Closed walks for free fermions on an infinite decorated chain of five sites per cell

Each site has one fermion mode, and the number of particles is free. H is the sum of h over all shifts of the site numbers by multiples of 5. Enclose the ground-state energy per cell, e₀, for
  (a) h = (−c₁†c₂ − c₁†c₅ − c₂†c₄ − c₃†c₄ − c₃†c₉ − c₄†c₆ − c₄†c₁₀ + h.c.)
  (b) h = (−2c₁†c₂ − 2c₁†c₅ − 2c₂†c₄ − c₃†c₄ + c₃†c₉ − c₄†c₆ − c₄†c₁₀ + h.c.)
  (c) h = (−2c₁†c₂ − 2c₁†c₅ − c₂†c₄ + c₃†c₄ + c₃†c₉ − c₄†c₆ + c₄†c₁₀ + h.c.) − c₁†c₁ + c₂†c₂ − c₃†c₃ − c₄†c₄ + c₅†c₅

Bounds, including intermediate ones, are rounded outwards (lower ones down, upper ones up). Percentages come from the rounded numbers as printed.

(a) Let T be the one-particle matrix, with traces per cell. Filling its negative levels gives e₀ = (tr T − S)/2, with S = tr |T|. S is bounded through the traces of powers of T, which are sums over closed walks. Here tr T = 0. Applied to each site's unit vector, T, T² and T³ give the nonzero amplitudes (with × marking repeats)
  site 1: {−1 ×3}, {1 ×6, 3}, {−7, −4 ×2, −2 ×2, −1 ×8}
  site 2: {−1 ×2}, {1 ×6, 2}, {−6, −4, −2, −1 ×8}
  site 3: {−1 ×2}, {1 ×8, 2}, {−6 ×2, −2, −1 ×8}
  site 4: {−1 ×5}, {1 ×6, 5}, {−7, −6 ×4, −2 ×3, −1 ×8}
  site 5: {−1 ×2}, {1 ×6, 2}, {−6, −4, −2 ×2, −1 ×6}
Their squared norms add up to tr T² = 3 + 2 + 2 + 5 + 2 = 14, tr T⁴ = 15 + 10 + 12 + 31 + 10 = 78 and tr T⁶ = 97 + 64 + 84 + 213 + 66 = 524. By Hölder's inequality, √((tr T²)³/tr T⁴) ≤ S ≤ √(n tr T²) for n sites. That is √(14³/78) ≤ S ≤ √(5·14), or 5.9312 ≤ S ≤ 8.3667.

By the rows' sums of absolute values, every level has a size x between 0 and 5. Sum over the levels a polynomial that is nonnegative there, and whose only odd power is x:
  (2x − 3)²(5 − x)(x + 8) = −4x⁴ + 187x² − 507x + 360, so S ≤ (−4·78 + 187·14 + 360·5)/507 = 4106/507 ≤ 8.0987
  (x² − 4x + 3)²(x² + 8x + 19) = x⁶ − 23x⁴ + 235x² − 384x + 171, so S ≤ (524 − 23·78 + 235·14 + 171·5)/384 = 2875/384 ≤ 7.4870
  x(2x − 5)²(5 − x)(8x² + 80x + 225) = −32x⁶ + 1300x⁴ − 18125x² + 28125x, so S ≥ (32·524 − 1300·78 + 18125·14)/28125 ≥ 6.0130
Finally, e₀ = −S/2.

Hence −3.7435 ≤ e₀ ≤ −3.0065, a gap of 25% of the upper bound's depth below the spectrum's mean (at 0). A grid of wavevectors gives −3.438 (uncertified).

(b) Here tr T = 0. Applied to each site's unit vector, T, T² and T³ give the nonzero amplitudes
  site 1: {−2 ×2, −1}, {−1, 1 ×2, 2 ×2, 4, 9}, {−26, −20, −16, −4 ×6, 1 ×2, 2 ×2}
  site 2: {−2 ×2}, {−2, 2 ×4, 4, 8}, {−26, −24, −4 ×4, −2 ×3, 2 ×2}
  site 3: {−1, 1}, {−2, −1 ×4, 1 ×2, 2 ×2}, {−9, −4, −2 ×2, −1, 1, 2 ×4, 9}
  site 4: {−2, −1 ×3, 1}, {−1 ×2, 2 ×3, 4, 8}, {−24, −16, −12, −9, −7, −4 ×3, −2, −1, 1 ×4, 2, 9}
  site 5: {−2, −1}, {−1, 1 ×2, 2 ×2, 4, 5}, {−20, −12, −7, −4 ×3, −2 ×2, 1, 2}
So tr T² = 9 + 8 + 2 + 8 + 5 = 32, tr T⁴ = 108 + 100 + 18 + 94 + 52 = 372 and tr T⁶ = 1438 + 1336 + 204 + 1248 + 654 = 4880. By Hölder's inequality, √(32³/372) ≤ S ≤ √(5·32), or 9.3854 ≤ S ≤ 12.6492.

Now x ≤ 6:
  (2x − 5)²(6 − x)(x + 11) = −4x⁴ + 339x² − 1445x + 1650, so S ≤ (−4·372 + 339·32 + 1650·5)/1445 = 3522/289 ≤ 12.1869
  (x² − 5x + 5)²(x² + 10x + 30) = x⁶ − 35x⁴ + 575x² − 1250x + 750, so S ≤ (4880 − 35·372 + 575·32 + 750·5)/1250 = 11.208
Finally, e₀ = −S/2.

Hence −5.604 ≤ e₀ ≤ −4.6927, a gap of 19% of the upper bound's depth below the spectrum's mean (at 0). A grid of wavevectors gives −5.208.

(c) Here tr T = −1. Applied to each site's unit vector, T, T² and T³ give the nonzero amplitudes
  site 1: {−2 ×2, −1 ×2}, {−1 ×3, 1, 2, 10}, {−22, −21, −14, −8, −3, −2 ×2, −1, 1 ×2, 2 ×2, 3}
  site 2: {−2, −1, 1}, {−1 ×3, 1, 2, 4, 6}, {−22, −10, −3, −2 ×2, −1, 1 ×3, 2, 3, 6 ×2}
  site 3: {−1, 1 ×2}, {−2 ×2, −1 ×4, 1 ×4, 3}, {−7, −3 ×2, 1 ×6, 2 ×2, 3 ×2, 9 ×2}
  site 4: {−1 ×3, 1 ×3}, {−2 ×2, 1 ×2, 2 ×3, 6}, {−14, −10, −8, −5 ×2, −3 ×2, −1 ×2, 1 ×4, 8, 9 ×2}
  site 5: {−2, 1 ×2}, {−1 ×2, 1 ×2, 2, 4, 6}, {−21, −3 ×2, 1 ×3, 2, 6, 8, 10}
So tr T² = 10 + 6 + 3 + 6 + 6 = 31, tr T⁴ = 108 + 60 + 25 + 58 + 60 = 311 and tr T⁶ = 1222 + 690 + 261 + 660 + 666 = 3499. By Hölder's inequality, √(31³/311) ≤ S ≤ √(5·31), or 9.7872 ≤ S ≤ 12.4499.

Now x ≤ 6:
  (2x − 5)²(6 − x)(x + 11) = −4x⁴ + 339x² − 1445x + 1650, so S ≤ (−4·311 + 339·31 + 1650·5)/1445 = 3503/289 ≤ 12.1212
  (x² − 5x + 5)²(x² + 10x + 30) = x⁶ − 35x⁴ + 575x² − 1250x + 750, so S ≤ (3499 − 35·311 + 575·31 + 750·5)/1250 = 11.3512
  x(x − 3)²(6 − x)(2x² + 24x + 81) = −2x⁶ + 117x⁴ − 2349x² + 4374x, so S ≥ (2·3499 − 117·311 + 2349·31)/4374 ≥ 9.9291
Finally, e₀ = (−1 − S)/2.

Hence −6.1756 ≤ e₀ ≤ −5.4645, a gap of 14% of the upper bound's depth below the spectrum's mean (at −1/2). A grid of wavevectors gives −5.936.